Casimir bounds for Cr₆Fe₂ as a pair of butterflies linked at the wing tips

Sites 1, 3, 4, 6, 7, 8 are Cr³⁺ (s = 3/2); sites 2, 5 are Fe³⁺ (s = 5/2). H = Σ J Sᵢ·Sⱼ over 12 bonds (model values, cm⁻¹):
J = 20 on 1–2, 1–3, 1–4, 5–6, 6–7, 6–8
J = 10 on 2–3, 2–4, 5–7, 5–8
J = 6 on 3–7, 4–8
Bound E₀, the lowest of its 147,456 energies, by splitting H into solvable pieces.

Bounds are rounded outwards (lower ones down, upper ones up). Gaps, the slack and its shares come from the printed numbers.

If H is a sum of pieces, E₀ is at least the sum of their lowest eigenvalues. S(A) sums the spins on the sites A, so S(A)² = Σ s(s+1) + 2Σ Sᵢ·Sⱼ. Two such spins of sizes a and b, coupled to c (written a ⊗ b → c), have S(A)·S(B) = [c(c+1) − a(a+1) − b(b+1)]/2. Images are under the 4 symmetries generated by (3 4)(7 8) and (1 6)(2 5)(3 7)(4 8).

Minimizing each bond, E₀ ≥ −2×20×(3/2)×(5/2 + 1) − 4×20×(3/2)×(3/2 + 1) − 4×10×(3/2)×(5/2 + 1) − 2×6×(3/2)×(3/2 + 1) = −765. That would need S₁·S(2,3,4) = −5.25 − 2×3.75 = −12.75, below its minimum −9.75.

A star is a site with some of its neighbours. A linear program shares the couplings among stars:
  15 S₁·S(2,3,4) ≥ −15×(3/2)×(11/2 + 1) = −146.25; likewise S₆·S(5,7,8)
  5 S₂·S(1,3,4) ≥ −5×(5/2)×(9/2 + 1) = −68.75; likewise S₅·S(6,7,8)
  3 S₃·S(1,2,7) ≥ −3×(3/2)×(11/2 + 1) = −29.25; likewise S₄·S(1,2,8), S₇·S(3,5,6) and S₈·S(4,5,6)
  2 S₃·S(1,2) ≥ −2×(3/2)×(4 + 1) = −15; likewise S₄·S(1,2), S₇·S(5,6) and S₈·S(5,6)
Pairs in several pieces get their full J: 15 + 5 = 20 on 1–2; 15 + 3 + 2 = 20 on 1–3; 5 + 3 + 2 = 10 on 2–3; 2×3 = 6 on 3–7 (and pairs equivalent by symmetry). So E₀ ≥ −2×146.25 − 2×68.75 − 4×29.25 − 4×15 = −607. No weights do better: ⟨Sᵢ·Sⱼ⟩ = −4.25 on 1–2, 5–6; −2.75 on 1–3, 1–4, 6–7, 6–8; −4.75 on 2–3, 2–4, 5–7, 5–8; −2.25 on 3–7, 4–8 obeys all such inequalities at this energy. But it makes S(1,2,3)² = 16.25 + 2×(−4.25 − 2.75 − 4.75) = −7.25, below its minimum 0.75.

Adding triangles:
  7 S₁·S(3,4) ≥ −7×(3/2)×(3 + 1) = −42; likewise S₆·S(7,8)
  5 S(1,2,3)² ≥ 5×(1/2)×(3/2) = 3.75; likewise S(1,2,4)², S(5,6,7)² and S(5,6,8)²
  3 S₃·S(1,7) ≥ −3×(3/2)×(3 + 1) = −18; likewise S₄·S(1,8), S₇·S(3,6) and S₈·S(4,6)
Pairs in several pieces get their full J: 2×10 = 20 on 1–2; 10 + 7 + 3 = 20 on 1–3; 2×3 = 6 on 3–7 (and pairs equivalent by symmetry). Subtract the squares' s(s+1) terms, 40×3.75 + 20×8.75 = 325. So E₀ ≥ −2×42 + 4×3.75 − 4×18 − 325 = −466. Bicliques such as S(1,2)·S(3,4) gain nothing.

S(A)², S(B)² and S(A)·S(B) commute, so mixed pieces are solvable too, bonded or not:
  17 S₁·S(2,3,4) + 3.5 S(2,3,4)² is least at 3/2 ⊗ 7/2 → 2: 17×(−6.75) + 3.5×15.75 = −59.625 [2 images]
  3 S₃·S(1,2,7) + 0.5 S(1,2,7)² is least at 3/2 ⊗ 9/2 → 3: 3×(−8.25) + 0.5×24.75 = −12.375 [4 images]
  −S₃·S(5,6) + 0.25 S(5,6)² is least at 3/2 ⊗ 3 → 9/2: −4.5 + 0.25×12 = −1.5 [4 images]
  −7 S₃·S₄ ≥ −7×(3/2)×(3/2) = −15.75; likewise S₇·S₈
Pairs in several pieces get their full J: 17 + 2×1 + 2×0.5 = 20 on 1–2; 17 + 3 = 20 on 1–3; 1 − 1 = 0 on 1–7, 2–7; 7 + 3 = 10 on 2–3; 7 − 7 = 0 on 3–4; 2×3 = 6 on 3–7 (and pairs equivalent by symmetry). Subtract the squares' s(s+1) terms, 19×3.75 + 10×8.75 = 158.75. So E₀ ≥ −2×59.625 − 4×12.375 − 4×1.5 − 2×15.75 − 158.75 = −365.

Any state's mean energy bounds E₀ from above. A collinear state with 3, 4, 6 down frustrates 1–2, 5–7, 5–8 and gives −75 − 4×45 − 2×37.5 − 2×13.5 + 2×37.5 + 75 = −207. In a coupled state Sᵢ acts as gᵢS(A) (projection theorem), with g = 1 at first. Joining A to B adds the energy K times the product S(A)·S(B), where K = Σ J gᵢgⱼ over the bonds between them:
  Align S(3,4) to 3: g = 1/2.
  Align S(7,8) to 3: g = 1/2.
  S₂ with S(3,4), 5/2 ⊗ 3 → 5/2: product (8.75 − 8.75 − 12)/2 = −6, K = 2×10×(1/2) = 10, energy −60; g scales by (8.75 − 6)/8.75 = 11/35 and 24/35.
  S₁ with S(2,3,4), 3/2 ⊗ 5/2 → 1: product (2 − 3.75 − 8.75)/2 = −5.25, K = 20×(11/35) + 2×20×(12/35) = 20, energy −105; g scales by (3.75 − 5.25)/2 = −3/4 and 7/4.
  S₅ with S(7,8), 5/2 ⊗ 3 → 5/2: product (8.75 − 8.75 − 12)/2 = −6, K = 2×10×(1/2) = 10, energy −60; g scales by (8.75 − 6)/8.75 = 11/35 and 24/35.
  S(5,7,8) with S₆, 5/2 ⊗ 3/2 → 1: product (2 − 8.75 − 3.75)/2 = −5.25, K = 20×(11/35) + 2×20×(12/35) = 20, energy −105; g scales by (8.75 − 5.25)/2 = 7/4 and −3/4.
  S(1,2,3,4) with S(5,6,7,8), 1 ⊗ 1 → 0: product (0 − 2 − 2)/2 = −2, K = 2×6×(3/5)×(3/5) = 4.32, energy −8.64.
So E₀ ≤ −2×60 − 2×105 − 8.64 = −338.64, with S = 0.

method | certified E₀ | relative gap to −351.82
12 bonds | ≥ −765.00 | 117%
+ 32 stars | ≥ −607.00 | 73%
+ 4 triangles | ≥ −466.00 | 32%
+ 2 bicliques | ≥ −466.00 | 32%
12 pieces as above | ≥ −365.00 | 3.7%
best mixed pieces found (0.2 s) | ≥ −364.83 | 3.7%
SDP, ⟨O†O⟩ ≥ 0 for O linear in the spins (11 moments, <0.1 s) | ≥ −432.51 | 23%
SDP, O quadratic (135 moments, 0.1 s) | ≥ −357.90 | 1.7%
collinear | ≤ −207.00 | 41%
coupled | ≤ −338.64 | 3.7%
matrix-product state (53 multiplets kept, S = 0, 0.6 s) | ≤ −351.82 | 0

Uncertified ⟨Sᵢ·Sⱼ⟩, averaged over images, in the matrix-product state (coupled state in brackets): −2.19 (−1.65) on 1–2, −1.71 (−1.80) on 1–3, −2.49 (−3.00) on 2–3, −2.34 (−0.72) on 3–7. The last split's slack, −351.82 + 365 = 13.18, divides among its pieces by how far their means in that state (from unrounded correlations) exceed their minima:
piece | mean | minimum | share with images
3 S₃·S(1,2,7) + 0.5 S(1,2,7)² | −11.09 | −12.375 | 39%
−S₃·S(5,6) + 0.25 S(5,6)² | −0.55 | −1.5 | 29%
17 S₁·S(2,3,4) + 3.5 S(2,3,4)² | −57.77 | −59.625 | 28%
−7 S₃·S₄ | −15.49 | −15.75 | 4%